Moment hierarchy for the spin-1/2 Heisenberg model on the ruby lattice with centred hexagons, J = (1, 1, 1)

Spins 1/2 sit on the infinite ruby lattice with centred hexagons. Its 2D cell has seven sites (A, B1 to B6), and B5(0,1) is B5 shifted by (0,1) cells. Each cell's 18 bonds form three symmetry classes:
class 1, J₁ = 1: B1–B2, B1–B3, B2–B3, B4–B5, B4–B6, B5–B6 (making triangles)
class 2, J₂ = 1: B1–B4, B1–B5(0,1), B2–B4(1,0), B2–B6(0,1), B3–B5(1,0), B3–B6 (making hexagons)
class 3, J₃ = 1: A–B1, A–B2(−1,0), A–B3(−1,1), A–B4, A–B5(0,1), A–B6(−1,1) (spokes, making six-arm stars)
H = Σ J Sᵢ·Sⱼ counts each bond once, with ħ = 1. Bound the ground-state energy per site, e.

Bounds and proved ranges are rounded outwards (lower ends down, upper ends up), and a tiny safety margin can shift even round values. Gaps and percentages come from the printed numbers.

Let c₁, c₂, c₃ be the means of ⟨S·S⟩ over each class. Then e = (6/7)c₁ + (6/7)c₂ + (6/7)c₃. Adding angular momenta shows 2c₂ ≥ −1 on a two-arm star (B1, B4, B5(0,1)), c₂ + 2c₃ ≥ −3/4 on a triangle (A, B1, B4) and 3c₁ ≥ −3/4 on a triangle (B1, B2, B3). Multiplying by 3/14, 3/7 and 2/7 and summing gives e ≥ −0.7500.

Any state bounds e from above. These repeat a unit along the given cell vectors, perhaps with commuting or disjoint gates on top, so that interval arithmetic can evaluate them on the infinite lattice.
optimized unit | repeated by | e ≤
21 unentangled spins | (1,1) (1,−2) | −0.3482
21 spins with 54 commuting gates exp(−iθSᶻSᶻ), one a bond, in local axes | (1,1) (1,−2) | −0.4798
two 14-site clusters | (2,−2) (1,1) | −0.4781
one 14-site and one 7-site cluster joined by three 4-site and three 3-site gates | (1,1) (1,−2) | −0.5113

The matrix ⟨P†Q⟩ over any list of operators is positive semidefinite in every state. A ground state averaged over symmetries keeps its energy, so entries can be equated under translations and 12 point operations, and many vanish or coincide by spin symmetries and time reversal. Optimizing over the remaining entries, or moments, is a semidefinite program, whose dual certificate is verified in interval arithmetic. Lists are centred on A and B1, with 1 included, and reach is the sum of an operator's sites' distances from the centre, in bonds. For example, with A, B1, B4 as sites 0 to 2, the matrix's real part, summed over components, includes
P \ Q | S₀ | S₁ | S₂ | iS₀×S₁ | iS₀×S₂
S₀ | 3/4 | c₃ | c₃ | −c₃ | −c₃
S₁ | c₃ | 3/4 | c₂ | c₃ | 0
S₂ | c₃ | c₂ | 3/4 | 0 | c₃
iS₀×S₁ | −c₃ | c₃ | 0 | 3/8 − (1/2)c₃ | (1/2)c₂
iS₀×S₂ | −c₃ | 0 | c₃ | (1/2)c₂ | 3/8 − (1/2)c₃

rung | operators added (how many at each centre) | moments | e ≥ | relative gap to −0.5113 | uncertified c₁, c₂, c₃ | seconds
1 | Sᵢ to reach 1 (7+6) | 8 | −1.0447 | 104% | −0.38, −0.66, −0.19 | <0.1
2 | Sᵢ to reach 3 (37+34) | 48 | −1.0447 | 104% | −0.38, −0.66, −0.19 | <0.1
3 | Sᵢ·Sⱼ on bonds to reach 4 (36+32) | 133 | −0.7175 | 40% | −0.25, −0.55, −0.04 | <0.1
4 | Sᵢ×Sⱼ on bonds to reach 6 (78+71) | 531 | −0.6104 | 19% | −0.23, −0.31, −0.18 | 0.5
5 | rank-2 SᵢSⱼ on bonds to reach 4 (36+32) | 531 | −0.6104 | 19% | −0.23, −0.31, −0.18 | 0.6
6 | products of spins two steps apart to reach 2 (63+54) | 1229 | −0.6037 | 18% | −0.22, −0.32, −0.17 | 2
7 | three-spin products to reach 2 (60+40) | 1375 | −0.5793 | 13% | −0.21, −0.32, −0.15 | 3
8 | Sᵢ·Sⱼ on bonds to reach 5 (60+56); Sᵢ×Sⱼ on bonds to reach 7 (114+104); rank-2 SᵢSⱼ on bonds to reach 5 (60+56); three-spin products to reach 4 (228+176) | 4440 | −0.5697 | 11% | −0.20, −0.32, −0.15 | 43
Rank 2 is the symmetric traceless part of the tensor product, and pairs two steps apart get all three products. Three-spin products live on connected triples, as Sᵢ(Sⱼ·Sₖ) and Sᵢ·(Sⱼ×Sₖ). The levels of a two-arm star require 2c₂ ≥ −1, but rungs 1, 2 and 3 have −1.32, −1.32 and −1.10. Rung 4 has −0.62.

Starting from rung 7's −0.5793, each group of operators is either dropped or extended by one shell, and the extensions' gains were used to choose rung 8:
operators | e ≥ if dropped | next reach (how many) | moments | e ≥ if extended
Sᵢ | −0.5953 | 4 (55+57) | 1740 | −0.5792
Sᵢ·Sⱼ on bonds | −0.5796 | 5 (60+56) | 1546 | −0.5791
Sᵢ×Sⱼ on bonds | −0.5962 | 7 (114+104) | 1841 | −0.5772
rank-2 SᵢSⱼ on bonds | −0.5793 | 5 (60+56) | 1546 | −0.5793
products of spins two steps apart | −0.5822 | 3 (135+108) | 1846 | −0.5777
three-spin products | −0.6037 | 3 (132+104) | 1655 | −0.5727
Dropping three-spin products costs most, 0.0244 or 36% of that rung's gap. Of the extensions that were run, that of three-spin products gains most, 0.0066 or 9.7% of that rung's gap. Adding Sᵢ·Sⱼ on bonds gained 0.3272 at first, but only 0.0003 of that is lost by dropping them now.

Rung 8 raises the −0.7500 worked out above to −0.5697, with a separate certificate that isn't printed. So −0.5697 ≤ e ≤ −0.5113, which is 0.1631 to 0.2215 below the unentangled state's −0.3482. Diagonalizing 14 sites with periods (1,0) (1,−2) gives an uncertified −0.5293. Minimizing and maximizing a mean under rung 7 and e ≤ −0.5113 bounds it too.
symmetry-averaged mean | rung 8, uncertified | best trial state | proved range
c₁ | −0.201 | −0.160 | −0.251 to −0.078
c₂ | −0.315 | −0.316 | −0.445 to −0.122
c₃ | −0.148 | −0.120 | −0.236 to 0.003
S·S on A–B2 (2 steps) | 0.042 | not run | −0.121 to 0.118
S·S on A–A(1,0) (3 steps) | −0.098 | not run | ≥ −0.376
S·S on A–B1(0,1) (3 steps) | 0.004 | not run | −0.252 to 0.236
S·S on A–B2(0,1) (4 steps) | −0.015 | not run | not run
S·S on A–B1(1,0) (4 steps) | 0.042 | not run | not run

At other values of J₂, rung 7 and a state with commuting gates, its repeating unit and angles chosen afresh for each row, give these bounds, beside the rung's uncertified means:
J₂ | e ≥ | e ≤ | relative gap | c₁ | c₂ | c₃ | S·S on A–B2
0.25 | −0.4381 | −0.3991 | 9.8% | −0.24 | 0.06 | −0.28 | 0.08
0.5 | −0.4653 | −0.3825 | 22% | −0.24 | −0.20 | −0.20 | 0.05
0.75 | −0.5164 | −0.4202 | 23% | −0.22 | −0.27 | −0.18 | 0.04
1.25 | −0.6519 | −0.5497 | 19% | −0.19 | −0.36 | −0.12 | 0.04
1.5 | −0.7311 | −0.6252 | 17% | −0.18 | −0.38 | −0.10 | 0.03
2 | −0.9027 | −0.7850 | 15% | −0.16 | −0.42 | −0.06 | 0.02